From D towards DQG, one inequality at a time: H₂BBH, (3e, 5o)

The model geometry is planar C2v, with these bond lengths in Å: B1–B2 1.58; B1–H1 1.19; B2–H2, B2–H3 1.21. Angles: B2–B1–H1 180°, H2–B2–B1 121°. H is the Coulomb Hamiltonian of 3 electrons in the 5 natural orbitals of a ²B₁ CASSCF/cc-pVDZ solution, with 5 inner orbitals (4 a₁, 1 b₂) kept full. This finite model is defined by its integrals in double precision, and its lower bounds say nothing about the continuum.

Orbitals (C2v labels; main atomic weights):
1 (a₁): σ(B1–B2); B2 2p 38%, B1 2s 29%, B1 2p 23%
2 (b₁): π(B1–B2); B1 2p 68%, B2 2p 32%
3 (a₁): σ*(B1–B2); B1 2s 37%, B2 2p 27%, B2 2s 22%
4 (b₂): mixed; B1 2p 55%, H2/H3 1s 16%, non-valence 25%
5 (b₁): π*(B1–B2); B2 2p 61%, B1 2p 30%

The determinant Φ with occupations |21000⟩ and unpaired spins up lies at −51.0189 hartree. E is H's lowest doublet eigenvalue, in millihartree (mEh) from there, and −E will be called the correlation energy. Starting from the D lower bound, how much does each short violated inequality of type Q or G buy?

Energy bounds are rounded outwards (lower ones down, upper ones up). The gaps and percentages that follow come from the printed numbers.

⟨H⟩ is linear in the one- and two-electron density matrices (the moments), so its minimum under conditions that every state obeys is a lower bound, here certified in interval arithmetic. The minimizing moments are called the optimum. With annihilators a, occupations n = a†a and their total N, ⟨B†B⟩ ≥ 0 for any linear combination B of monomials aa (D), a†a† (Q) or a†a (G). With S_z = S = 1/2, the sum rules are ⟨X(N↑ − 2)⟩ = ⟨X(N↓ − 1)⟩ = ⟨XS₊⟩ = 0 for X = 1 or a†a.

Full CI (12 ²B₁ functions) gives a state Ψ with the leading weights |21000⟩ 0.982, |01020⟩ 0.0068, |10101⟩ 0.0065, |01200⟩ 0.0034, |11100⟩ 0.00088, |01002⟩ 0.00042 and occupations 1.971, 0.994, 0.014, 0.014, 0.008. Ψ proves E ≤ −24.3574 and is numerically exact, so a lower bound's gap to that is its own slack. D gives E ≥ −62.5, a gap of 157% of the correlation energy, and DQG gives E ≥ −24.5033 (0.60%, in 0.05 s). Each step below finds a few monomials that expose a violation in the last optimum, imposes the condition on all their combinations (a small block of its matrix), and minimizes again. Progress is given as a share of the way from D to DQG. Moments are uncertified, and those of the D optimum include the occupations 1.898, 1.037, 0.024, 0.028, 0.013.

Step 1. The optimum violates G on orbitals 1 [σ(B1–B2)] and 2 [π(B1–B2)]. Take B₁ = a†₁↓a₂↓ and B₂ = a†₂↑a₁↑.
rounded mean of | Ψ | D
B₁†B₁ = (1−n₁↓)n₂↓ = n₂↓ − n₁↓n₂↓ | 0.001 | 0.067
B₂†B₂ = n₁↑(1−n₂↑) = n₁↑ − n₁↑n₂↑ | 0.005 | 0.018
B₁†B₂ = a†₂↓a₁↓a†₂↑a₁↑ = a†₂↑a†₂↓a₁↓a₁↑ | 0.000 | −0.355
In the last column the cross term's size exceeds the Cauchy–Schwarz limit √(0.067×0.018) = 0.035. For B = B₁ + B₂, ⟨B†B⟩ = 0.067 + 0.018 − 2×0.355 = −0.625, against 0.006 in Ψ. Then E ≥ −44.2, up by 18.3, and 48% of the way.

Step 2. The optimum violates G on orbitals 1 [σ(B1–B2)], 2 [π(B1–B2)] and 5 [π*(B1–B2)]. Take B₁ = a†₂↑a₁↓ and B₂ = a†₁↑a₅↓.
rounded mean of | Ψ | after step 1
B₁†B₁ = n₁↓(1−n₂↑) = n₁↓ − n₁↓n₂↑ | 0.002 | 0.008
B₂†B₂ = (1−n₁↑)n₅↓ = n₅↓ − n₁↑n₅↓ | 0.000 | 0.000
B₁†B₂ = a†₁↓a₂↑a†₁↑a₅↓ = −a†₁↑a†₁↓a₅↓a₂↑ | 0.000 | 0.023
In the last column B₂ has a mean square of about zero, which by Cauchy–Schwarz leaves no room for such a cross term. For B = B₁ − B₂, ⟨B†B⟩ = 0.008 + 0.000 − 2×0.023 = −0.038, against 0.002 in Ψ. Then E ≥ −44.1, up by 0.1, and 48% of the way.

Step 3. The optimum violates G on orbitals 1 [σ(B1–B2)] and 4 [mixed]. Take B₁ = a†₄↓a₁↓ and B₂ = a†₁↑a₄↑.
rounded mean of | Ψ | after step 2
B₁†B₁ = n₁↓(1−n₄↓) = n₁↓ − n₁↓n₄↓ | 0.984 | 0.971
B₂†B₂ = (1−n₁↑)n₄↑ = n₄↑ − n₁↑n₄↑ | 0.007 | 0.000
B₁†B₂ = a†₁↓a₄↓a†₁↑a₄↑ = a†₁↑a†₁↓a₄↓a₄↑ | −0.082 | −0.131
In the last column B₂ has a mean square of about zero, which by Cauchy–Schwarz leaves no room for such a cross term. For B = B₁ + 5B₂, ⟨B†B⟩ = 0.971 + 25×0.000 − 10×0.131 = −0.339, against 0.339 in Ψ. Then E ≥ −40.2, up by 3.9, and 59% of the way.

Step 4. The optimum violates G on orbitals 1 [σ(B1–B2)], 2 [π(B1–B2)], 3 [σ*(B1–B2)] and 5 [π*(B1–B2)]. Take B₁ = a†₅↑a₂↑, B₂ = a†₁↓a₃↓ and B₃ = a†₁↑a₃↑.
rounded mean of | Ψ | after step 3
B₁†B₁ = n₂↑(1−n₅↑) = n₂↑ − n₂↑n₅↑ | 0.992 | 0.982
B₂†B₂ = (1−n₁↓)n₃↓ = n₃↓ − n₁↓n₃↓ | 0.008 | 0.014
B₃†B₃ = (1−n₁↑)n₃↑ = n₃↑ − n₁↑n₃↑ | 0.005 | 0.014
B₁†B₂ = a†₂↑a₅↑a†₁↓a₃↓ = a†₁↓a†₂↑a₅↑a₃↓ | 0.064 | 0.122
B₁†B₃ = a†₂↑a₅↑a†₁↑a₃↑ = a†₁↑a†₂↑a₅↑a₃↑ | 0.041 | 0.115
B₂†B₃ = a†₃↓a₁↓a†₁↑a₃↑ = −a†₁↑a†₃↓a₃↑a₁↓ | 0.003 | 0.000
For B = B₁ − 3B₂ − 3B₃, the last column gives ⟨B†B⟩ = 0.982 + 9×0.014 + 9×0.014 − 6×0.122 − 6×0.115 + 18×0.000 = −0.188, against 0.533 in Ψ. Then E ≥ −35.7, up by 4.5, and 71% of the way.

Step 5. The optimum violates G on orbitals 1 [σ(B1–B2)] and 4 [mixed]. Take B₁ = a†₄↑a₁↓ and B₂ = a†₁↑a₄↓.
rounded mean of | Ψ | after step 4
B₁†B₁ = n₁↓(1−n₄↑) = n₁↓ − n₁↓n₄↑ | 0.984 | 0.977
B₂†B₂ = (1−n₁↑)n₄↓ = n₄↓ − n₁↑n₄↓ | 0.007 | 0.003
B₁†B₂ = a†₁↓a₄↑a†₁↑a₄↓ = −a†₁↑a†₁↓a₄↓a₄↑ | 0.082 | 0.091
In the last column the cross term's size exceeds the Cauchy–Schwarz limit √(0.977×0.003) = 0.054. For B = B₁ − 8B₂, ⟨B†B⟩ = 0.977 + 64×0.003 − 16×0.091 = −0.287, against 0.120 in Ψ. Then E ≥ −33.9, up by 1.8, and 75% of the way.

Step 6. The optimum violates G on orbitals 1 [σ(B1–B2)] and 3 [σ*(B1–B2)]. Take B₁ = a†₃↑a₁↓ and B₂ = a†₁↑a₃↓.
rounded mean of | Ψ | after step 5
B₁†B₁ = n₁↓(1−n₃↑) = n₁↓ − n₁↓n₃↑ | 0.982 | 0.978
B₂†B₂ = (1−n₁↑)n₃↓ = n₃↓ − n₁↑n₃↓ | 0.003 | 0.007
B₁†B₂ = a†₁↓a₃↑a†₁↑a₃↓ = −a†₁↑a†₁↓a₃↓a₃↑ | 0.058 | 0.113
For B = B₁ − 7B₂, the last column gives ⟨B†B⟩ = 0.978 + 49×0.007 − 14×0.113 = −0.261, against 0.317 in Ψ. Then E ≥ −33.0, up by 0.9, and 78% of the way.

Step 7. The optimum violates G on orbitals 1 [σ(B1–B2)], 2 [π(B1–B2)], 3 [σ*(B1–B2)] and 5 [π*(B1–B2)]. Take B₁ = a†₃↓a₁↓, B₂ = a†₁↑a₃↑ and B₃ = a†₂↑a₅↑.
rounded mean of | Ψ | after step 6
B₁†B₁ = n₁↓(1−n₃↓) = n₁↓ − n₁↓n₃↓ | 0.984 | 0.978
B₂†B₂ = (1−n₁↑)n₃↑ = n₃↑ − n₁↑n₃↑ | 0.005 | 0.013
B₃†B₃ = (1−n₂↑)n₅↑ = n₅↑ − n₂↑n₅↑ | 0.006 | 0.008
B₁†B₂ = a†₁↓a₃↓a†₁↑a₃↑ = a†₁↑a†₁↓a₃↓a₃↑ | −0.058 | −0.105
B₁†B₃ = a†₁↓a₃↓a†₂↑a₅↑ = a†₁↓a†₂↑a₅↑a₃↓ | 0.064 | 0.077
B₂†B₃ = a†₃↑a₁↑a†₂↑a₅↑ = −a†₂↑a†₃↑a₅↑a₁↑ | −0.004 | 0.002
For B = B₁ + 4B₂ − 4B₃, the last column gives ⟨B†B⟩ = 0.978 + 16×0.013 + 16×0.008 − 8×0.105 − 8×0.077 − 32×0.002 = −0.206, against 0.312 in Ψ. Then E ≥ −32.1, up by 0.9, and 80% of the way.

Step 8. The optimum violates G on orbitals 1 [σ(B1–B2)], 2 [π(B1–B2)], 3 [σ*(B1–B2)] and 5 [π*(B1–B2)]. Take B₁ = a†₃↑a₁↑, B₂ = a†₁↓a₃↓ and B₃ = a†₂↑a₅↑.
rounded mean of | Ψ | after step 7
B₁†B₁ = n₁↑(1−n₃↑) = n₁↑ − n₁↑n₃↑ | 0.986 | 0.984
B₂†B₂ = (1−n₁↓)n₃↓ = n₃↓ − n₁↓n₃↓ | 0.008 | 0.010
B₃†B₃ = (1−n₂↑)n₅↑ = n₅↑ − n₂↑n₅↑ | 0.006 | 0.010
B₁†B₂ = a†₁↑a₃↑a†₁↓a₃↓ = a†₁↑a†₁↓a₃↓a₃↑ | −0.058 | −0.096
B₁†B₃ = a†₁↑a₃↑a†₂↑a₅↑ = a†₁↑a†₂↑a₅↑a₃↑ | 0.041 | 0.082
B₂†B₃ = a†₃↓a₁↓a†₂↑a₅↑ = −a†₂↑a†₃↓a₅↑a₁↓ | −0.002 | 0.002
For B = B₁ + 4B₂ − 4B₃, the last column gives ⟨B†B⟩ = 0.984 + 16×0.010 + 16×0.010 − 8×0.096 − 8×0.082 − 32×0.002 = −0.184, against 0.482 in Ψ. Then E ≥ −31.5, up by 0.6, and 82% of the way.

Step 9. The optimum violates G on orbitals 1 [σ(B1–B2)] and 2 [π(B1–B2)]. Take B₁ = a†₂↑a₁↓ and B₂ = a†₁↑a₂↓.
rounded mean of | Ψ | after step 8
B₁†B₁ = n₁↓(1−n₂↑) = n₁↓ − n₁↓n₂↑ | 0.0017 | 0.0029
B₂†B₂ = (1−n₁↑)n₂↓ = n₂↓ − n₁↑n₂↓ | 0.0002 | −0.0002
B₁†B₂ = a†₁↓a₂↑a†₁↑a₂↓ = −a†₁↑a†₁↓a₂↓a₂↑ | 0.0000 | 0.0036
The last column's −0.0002 for B₂ is already impossible, and the cross term makes it worse. For B = B₁ − B₂, ⟨B†B⟩ = 0.0029 − 0.0002 − 2×0.0036 = −0.0045, against 0.0019 in Ψ. Then E ≥ −31.3, up by 0.2, and 82% of the way.

Step 10. The optimum violates G on orbital 1 [σ(B1–B2)]. For B = a†₁↑a₁↓, B†B = (1−n₁↑)n₁↓ = n₁↓ − n₁↑n₁↓ has the mean 0.0018 in Ψ, but −0.0017 in that optimum. Then E ≥ −31.2, up by 0.1, and 82% of the way.

Some later steps, taken in the same way:
step | type | the block's lowest eigenvalue | E ≥ | of the way | gap over −E
15 | G | −0.0016 | −29.6 | 87% | 22%
20 | G | −0.00057 | −29.2 | 88% | 20%
30 | G | −0.00042 | −28.7 | 89% | 18%
40 | G | −0.000057 | −28.7 | 89% | 18%

At step 10, withdrawing the block of step 1, 2, 3, 4, 5, 6, 7, 8, 9 or 10 would cost under 0.1, 0.1, 0.1, 3.4, 1.3, 0.1, 0.8, 0.8, 0.3 or 0.1 mEh. After step 40, the whole matrix still has an eigenvalue of −0.0095 in G.